Temple and Schur bounds for Cu₃Ni as a triangle with a dangling site

Sites 1, 2, 4 are Cu²⁺ (s = 1/2); site 3 is Ni²⁺ (s = 1). H = Σ J Sᵢ·Sⱼ over 4 bonds (model values, cm⁻¹):
J = 120 on 1–2
J = 60 on 1–3
J = 40 on 2–3, 3–4
Bound E(S), the lowest energy of total spin S, and find the ground state's spin.

Bounds are rounded outwards (lower ones down, upper ones up), and the squared elements w and the terms of Schur's sum are rounded up. Errors and differences come from the printed numbers.

With S(…) summing spins, H is H₀ = 120 S₁·S₂ + 40 S(1,2,4)·S₃ plus V = 20 S₁·S₃. If S(1,2) and S(1,2,4) have spins a and b, H₀ has Kambe's levels ε = 60 a(a+1) − 20 b(b+1) + 20 S(S+1) − 130. Also 20 S₁·S₃ ≥ −20×(1/2)×(1 + 1) = −20.

By Weyl, a sector's nth level is at least its nth ε − 20; ρ is this bound for n = 2. Its first Kambe state has ⟨H⟩ = η ≥ E, where each bond of V adds J × projection factors × the dot product of the groups it joins. V's squared elements w to other states follow from 6j symbols, and only nonzero ones are listed. Temple gives E ≥ η − Σw/(ρ − η) if η < ρ. The Schur complement gives E ≥ L if L < ρ and Σ w/(ε − 20 − L) ≤ η − L.

S = 1/2, 3 multiplets: (a, b) = (0, 1/2) at ε = −130, (1, 3/2) at −70, (1, 1/2) at −10.
  η = −130 + 0 = −130, and ρ = −90.
  To (1, 3/2) at −70: w = 20²×1/6 < 66.67
  To (1, 1/2) at −10: w = 20²×1/3 < 133.4
  Temple: E ≥ −130 − 200.07/40 ≥ −135.01.
  Schur: L = −132.86 works, as 66.67/42.86 + 133.4/102.86 ≤ 1.556 + 1.297 = 2.853 ≤ 2.86.

S = 3/2, 3 multiplets: (a, b) = (0, 1/2) at ε = −70, (1, 3/2) at −10, (1, 1/2) at 50.
  η = −70 + 0 = −70, and ρ = −30.
  To (1, 3/2) at −10: w = 20²×5/12 < 166.67
  To (1, 1/2) at 50: w = 20²×1/12 < 33.334
  Temple: E ≥ −70 − 200.004/40 ≥ −75.01.
  Schur: L = −74.1 works, as 166.67/44.1 + 33.334/104.1 ≤ 3.7794 + 0.3203 = 4.0997 ≤ 4.1.

Diagonalization certifies −132.510 ≤ E(1/2) ≤ −132.509. Errors from that upper end, relative to η − E ≈ −130 + 132.509 = 2.509, with Schur and Ritz keeping the lowest Kambe states exactly:
  Weyl: ≥ −150 (697%)
  Temple: ≥ −135.01 (99.7%)
  1 state: ≥ −132.86 (14%), ≤ −130 (100%)
  2 states: ≥ −132.576 (2.7%), ≤ −131.48 (41%)

For other spins Weyl gives E(5/2) ≥ 70 from (1, 3/2). So S = 1/2 is lowest, by between −74.1 + 132.509 = 58.409 and −70 + 132.51 = 62.51 cm⁻¹.